A sum of squares for the transverse-field Ising model on the complete bipartite graph of 2 + 4 sites

Each site has a spin ½ with Pauli matrices X, Y, Z, and a string is a product of these. Enclose the lowest eigenvalue E₀ of
  (a) H = 4Z₁Z₃ + 4Z₁Z₄ + 4Z₁Z₅ + 4Z₁Z₆ + 4Z₂Z₃ + 4Z₂Z₄ + 4Z₂Z₅ + 4Z₂Z₆ − 3X₁ − 3X₂ − X₃ − X₄ − X₅ − X₆
  (b) H = 2Z₁Z₃ + Z₁Z₄ + Z₁Z₅ + 2Z₁Z₆ + Z₂Z₃ + 2Z₂Z₄ + 2Z₂Z₅ + Z₂Z₆ − 3X₁ − 3X₂ − 3X₃ − 3X₄ − 3X₅ − 3X₆

Bounds are rounded outwards (lower ones down, upper ones up). Unless stated otherwise, percentages come from the rounded numbers as printed.

(a) Giving each term its own lowest eigenvalue, E₀ ≥ −42. The aim is to write the energy as a constant plus squares A†A, whose means cannot be negative. H is unchanged by the site permutations (3 4 5 6), (1 2) and (3 4). Average the ground state over the group that these generate, and write ≃ between operators that then have equal means. Then H ≃ 32Z₁Z₃ − 6X₁ − 4X₃. In A†A, two strings with real coefficients leave a cross term only if they commute, and a relative factor i reverses that. Take
  A₁ = 5Z₂Z₅ + 2iY₂Z₃ − 3iY₂Z₅ + 3Z₃Z₅ + 2Z₄Z₅
    A₁†A₁ = 51 + 20X₂Z₃Z₅ − 30X₂ + 30Z₂Z₃ + 20Z₂Z₄ − 12Z₃Z₅ + 12Z₃Z₄ ≃ 51 + 20X₁Z₃Z₄ − 30X₁ + 50Z₁Z₃
  A₂ = 5 + 5Z₁Z₄ − X₄ − iY₁Z₃
    A₂†A₂ = 52 + 50Z₁Z₄ − 10X₄ − 10X₁Z₃Z₄ ≃ 52 + 50Z₁Z₃ − 10X₃ − 10X₁Z₃Z₄
Let W = A₁†A₁ + 2A₂†A₂, and compare it with the energy term by term:
operator | coefficient in W | in 5H
Z₁Z₃ | 50 + 2·50 = 150 | 160
X₁ | −30 | −30
X₃ | 2·(−10) = −20 | −20
X₁Z₃Z₄ | 20 + 2·(−10) = 0 | 0
1 | 51 + 2·52 = 155 | 0
So 5H ≃ W − 155 + 10Z₁Z₃. As ⟨W⟩ ≥ 0 and no string's mean exceeds 1 in size, E₀ ≥ (−155 − 10)/5 = −33.

For an upper bound, start from the uniform mixture with Z₁Z₃ = Z₂Z₃ = Z₁Z₄ = Z₂Z₅ = Z₂Z₆ = −1. With c = cos θ and s = sin θ, U = exp(iθG/2) has U†PU = cP + i·sPG if P anticommutes with G. Apply U in turn for
  G = Y₂Z₆, c₁ = 40/41, s₁ = 9/41
  G = Y₁Z₄, c₂ = 40/41, s₂ = 9/41
Only products of the fixed strings have nonzero means in the starting state, so ⟨Z₁Z₃⟩ = ⟨Z₁Z₄⟩ = ⟨Z₁Z₅⟩ = ⟨Z₁Z₆⟩ = −c₂ = −40/41, ⟨Z₂Z₃⟩ = ⟨Z₂Z₄⟩ = ⟨Z₂Z₅⟩ = ⟨Z₂Z₆⟩ = −c₁ = −40/41, ⟨X₁⟩ = s₂ = 9/41, ⟨X₂⟩ = s₁ = 9/41, ⟨X₃⟩ = ⟨X₄⟩ = ⟨X₅⟩ = ⟨X₆⟩ = 0. This gives ⟨H⟩ = 4·(−40/41) + 4·(−40/41) + 4·(−40/41) + 4·(−40/41) + 4·(−40/41) + 4·(−40/41) + 4·(−40/41) + 4·(−40/41) − 3·(9/41) − 3·(9/41) = −1334/41 ≤ −32.5365.

Hence −33 ≤ E₀ ≤ −32.5365, a gap of 1.4% of the trial energy's depth below the spectrum's mean (at 0). Numerically (uncertified) E₀ ≈ −32.8137, so the upper bound has 60% of the slack. Of the unrounded lower bound's slack in the ground state, in shares rounded to add up, the squares in turn hold 34%, 39%, and the leftover terms 27%.

(b) Term by term, E₀ ≥ −30. H is unchanged by the site permutations (1 2)(3 4 6 5) and (3 6). Average the ground state over the group that these generate, and write ≃ between operators that then have equal means. Then H ≃ 8Z₁Z₃ + 4Z₁Z₄ − 6X₁ − 12X₃. Take
  A₁ = 2 + 6Z₂Z₄ − 5iZ₂Y₄ + 2Z₁Z₂
    A₁†A₁ = 69 + 24Z₂Z₄ + 8Z₁Z₂ − 60X₄ + 24Z₁Z₄ ≃ 69 + 24Z₁Z₃ + 8Z₁Z₂ − 60X₃ + 24Z₁Z₄
  A₂ = 8 + 4Z₁Z₃ − 7X₁ − 2Z₁Z₂
    A₂² = 133 + 64Z₁Z₃ − 112X₁ − 32Z₁Z₂ − 16Z₂Z₃ ≃ 133 + 64Z₁Z₃ − 112X₁ − 32Z₁Z₂ − 16Z₁Z₄
Let W = 4A₁†A₁ + A₂²:
operator | in W | in 20H
Z₁Z₃ | 4·24 + 64 = 160 | 160
Z₁Z₄ | 4·24 − 16 = 80 | 80
X₁ | −112 | −120
X₃ | 4·(−60) = −240 | −240
Z₁Z₂ | 4·8 − 32 = 0 | 0
1 | 4·69 + 133 = 409 | 0
So 20H ≃ W − 409 − 8X₁. Thus E₀ ≥ (−409 − 8)/20 = −20.85.

For an upper bound, take these blocks side by side (unnormalized, with Z = 1 on ↑):
  2|↑↑↑⟩ + 3|↑↑↓⟩ + 3|↑↓↑⟩ + 6|↑↓↓⟩ + 2|↓↑↑⟩ + 2|↓↑↓⟩ + 2|↓↓↑⟩ + 2|↓↓↓⟩ on sites 1, 3 and 6, with ⟨X₁⟩ = 28/37, ⟨Z₁⟩ = 21/37, ⟨X₃⟩ = ⟨X₆⟩ = 32/37, ⟨Z₃⟩ = ⟨Z₆⟩ = ⟨Z₁Z₃⟩ = ⟨Z₁Z₆⟩ = −16/37
  2|↑↑↑⟩ + 3|↑↑↓⟩ + 3|↑↓↑⟩ + 6|↑↓↓⟩ + 2|↓↑↑⟩ + 2|↓↑↓⟩ + 2|↓↓↑⟩ + 2|↓↓↓⟩ on sites 2, 4 and 5, with ⟨X₂⟩ = 28/37, ⟨Z₂⟩ = 21/37, ⟨X₄⟩ = ⟨X₅⟩ = 32/37, ⟨Z₄⟩ = ⟨Z₅⟩ = ⟨Z₂Z₄⟩ = ⟨Z₂Z₅⟩ = −16/37
A term's mean is the product of its parts' means in the blocks. This gives ⟨H⟩ = 2·(−16/37) + (21/37)·(−16/37) + (21/37)·(−16/37) + 2·(−16/37) + (21/37)·(−16/37) + 2·(−16/37) + 2·(−16/37) + (21/37)·(−16/37) − 3·(28/37) − 3·(28/37) − 3·(32/37) − 3·(32/37) − 3·(32/37) − 3·(32/37) ≤ −19.3601.

Hence −20.85 ≤ E₀ ≤ −19.3601, a gap of 7.7% of the trial energy's depth below the spectrum's mean (at 0). Numerically E₀ ≈ −20.0215, so the lower bound has 56% of the slack. The squares hold 27%, 63%, and the leftover terms 10%.